Closed walks for free fermions on a graph of eleven sites and 16 bonds

Each site has one fermion mode, and the number of particles is free. Enclose the lowest eigenvalue E₀ of
  (a) H = (−c₁†c₂ − c₂†c₃ − c₂†c₄ − c₂†c₅ − c₃†c₅ − c₃†c₆ − c₄†c₆ − c₄†c₇ − c₅†c₈ − c₅†c₉ − c₆†c₈ − c₆†c₁₀ − c₇†c₉ − c₈†c₁₀ − c₉†c₁₀ − c₁₀†c₁₁ + h.c.) − c₁†c₁ + c₂†c₂ − c₃†c₃ − c₄†c₄ + c₅†c₅ + c₆†c₆ − c₇†c₇ − c₈†c₈ − c₉†c₉ + c₁₀†c₁₀ − c₁₁†c₁₁
  (b) H = (−c₁†c₂ − c₂†c₃ − 2c₂†c₄ − c₂†c₅ − c₃†c₅ − c₃†c₆ − c₄†c₆ − 2c₄†c₇ − c₅†c₈ − c₅†c₉ − c₆†c₈ − c₆†c₁₀ − 2c₇†c₉ − c₈†c₁₀ − 2c₉†c₁₀ − c₁₀†c₁₁ + h.c.)

Bounds, including intermediate ones, are rounded outwards (lower ones down, upper ones up). Percentages come from the rounded numbers as printed.

(a) Let T be the one-particle matrix. Filling its negative levels gives E₀ = (tr T − S)/2, with S = tr |T|. S is bounded through the traces of powers of T, which are sums over closed walks. Here tr T = −3. Applied to each site's unit vector, T, T² and T³ give
  site 1 (and 11, in another order): (−1, −1, 0, 0, 0, 0, 0, 0, 0, 0, 0), (2, 0, 1, 1, 1, 0, 0, 0, 0, 0, 0), (−2, −5, −2, −1, 0, −2, −1, −1, −1, 0, 0)
  site 2 (and 10): (−1, 1, −1, −1, −1, 0, 0, 0, 0, 0, 0), (0, 5, 1, 0, −1, 2, 1, 1, 1, 0, 0), (−5, 5, −7, −8, −9, 0, −2, −2, −1, −4, 0)
  site 3 (and 8): (0, −1, −1, 0, −1, −1, 0, 0, 0, 0, 0), (1, 1, 4, 2, 1, 0, 0, 2, 1, 1, 0), (−2, −7, −6, −3, −7, −9, −3, −4, −3, −2, −1)
  site 4 (and 9): (0, −1, 0, −1, 0, −1, −1, 0, 0, 0, 0), (1, 0, 2, 4, 1, 0, 2, 1, 1, 1, 0), (−1, −8, −3, −6, −3, −8, −7, −3, −5, −1, −1)
  site 5 (and 6): (0, −1, −1, 0, 1, 0, 0, −1, −1, 0, 0), (1, −1, 1, 1, 5, 2, 1, 0, 0, 2, 0), (0, −9, −7, −3, 5, −2, −2, −9, −8, 0, −2)
  site 7: (0, 0, 0, −1, 0, 0, −1, 0, −1, 0, 0), (0, 1, 0, 2, 1, 1, 3, 0, 2, 1, 0), (−1, −2, −3, −7, −2, −2, −7, −3, −7, −2, −1)
Their squared norms add up to tr T² = 2·2 + 2·5 + 2·4 + 2·4 + 2·5 + 3 = 43, tr T⁴ = 2·7 + 2·34 + 2·29 + 2·29 + 2·38 + 21 = 295 and tr T⁶ = 2·41 + 2·269 + 2·267 + 2·268 + 2·321 + 183 = 2515. By Hölder's inequality, √((tr T²)³/tr T⁴) ≤ S ≤ √(n tr T²) for n sites. That is √(43³/295) ≤ S ≤ √(11·43), or 16.4169 ≤ S ≤ 21.7486.

By the rows' sums of absolute values, every level has a size x between 0 and 5. Sum over the levels a polynomial that is nonnegative there, and whose only odd power is x:
  (x − 2)²(5 − x)(x + 9) = −x⁴ + 57x² − 196x + 180, so S ≤ (−295 + 57·43 + 180·11)/196 = 1034/49 ≤ 21.1021
  (x² − 4x + 3)²(x² + 8x + 19) = x⁶ − 23x⁴ + 235x² − 384x + 171, so S ≤ (2515 − 23·295 + 235·43 + 171·11)/384 = 643/32 ≤ 20.0938
  x(2x − 5)²(5 − x)(8x² + 80x + 225) = −32x⁶ + 1300x⁴ − 18125x² + 28125x, so S ≥ (32·2515 − 1300·295 + 18125·43)/28125 ≥ 16.9370
Finally, E₀ = (−3 − S)/2.

Hence −11.5469 ≤ E₀ ≤ −9.9685, a gap of 19% of the upper bound's depth below the spectrum's mean (at −3/2). Numerically (uncertified) E₀ ≈ −11.0781, so the upper bound has 70% of the slack.

(b) Here tr T = 0. Applied to each site's unit vector, T, T² and T³ give
  site 1 (and 11): (0, −1, 0, 0, 0, 0, 0, 0, 0, 0, 0), (1, 0, 1, 2, 1, 0, 0, 0, 0, 0, 0), (0, −7, −1, 0, −1, −3, −4, −1, −1, 0, 0)
  site 2 (and 10): (−1, 0, −1, −2, −1, 0, 0, 0, 0, 0, 0), (0, 7, 1, 0, 1, 3, 4, 1, 1, 0, 0), (−7, −2, −11, −25, −10, −2, −2, −4, −9, −6, 0)
  site 3 (and 8): (0, −1, 0, 0, −1, −1, 0, 0, 0, 0, 0), (1, 1, 3, 3, 1, 0, 0, 2, 1, 1, 0), (−1, −11, −2, −2, −7, −9, −8, −2, −3, −4, −1)
  site 4 (and 9): (0, −2, 0, 0, 0, −1, −2, 0, 0, 0, 0), (2, 0, 3, 9, 2, 0, 0, 1, 4, 1, 0), (0, −25, −2, 0, −8, −14, −26, −3, −4, −9, −1)
  site 5 (and 6): (0, −1, −1, 0, 0, 0, 0, −1, −1, 0, 0), (1, 1, 1, 2, 4, 2, 2, 0, 0, 3, 0), (−1, −10, −7, −8, −2, −6, −4, −9, −14, −2, −3)
  site 7: (0, 0, 0, −2, 0, 0, 0, 0, −2, 0, 0), (0, 4, 0, 0, 2, 2, 8, 0, 0, 4, 0), (−4, −2, −8, −26, −4, −4, 0, −8, −26, −2, −4)
So tr T² = 2 + 2·7 + 2·3 + 2·9 + 2·4 + 8 = 56, tr T⁴ = 2·7 + 2·78 + 2·27 + 2·116 + 2·40 + 104 = 640 and tr T⁶ = 2·78 + 2·1040 + 2·354 + 2·1672 + 2·560 + 1552 = 8960. By Hölder's inequality, √(56³/640) ≤ S ≤ √(11·56), or 16.5650 ≤ S ≤ 24.8194.

Now x ≤ 5:
  (x − 2)²(5 − x)(x + 9) = −x⁴ + 57x² − 196x + 180, so S ≤ (−640 + 57·56 + 180·11)/196 = 1133/49 ≤ 23.1225
  (x² − 5x + 5)²(x² + 10x + 30) = x⁶ − 35x⁴ + 575x² − 1250x + 750, so S ≤ (8960 − 35·640 + 575·56 + 750·11)/1250 = 21.608
  x(x − 3)²(5 − x)(11x² + 121x + 384) = −11x⁶ + 518x⁴ − 9531x² + 17280x, so S ≥ (11·8960 − 518·640 + 9531·56)/17280 ≥ 17.4060
Finally, E₀ = −S/2.

Hence −10.804 ≤ E₀ ≤ −8.7030, a gap of 24% of the upper bound's depth below the spectrum's mean (at 0). Numerically E₀ ≈ −9.9956, so the upper bound has 62% of the slack.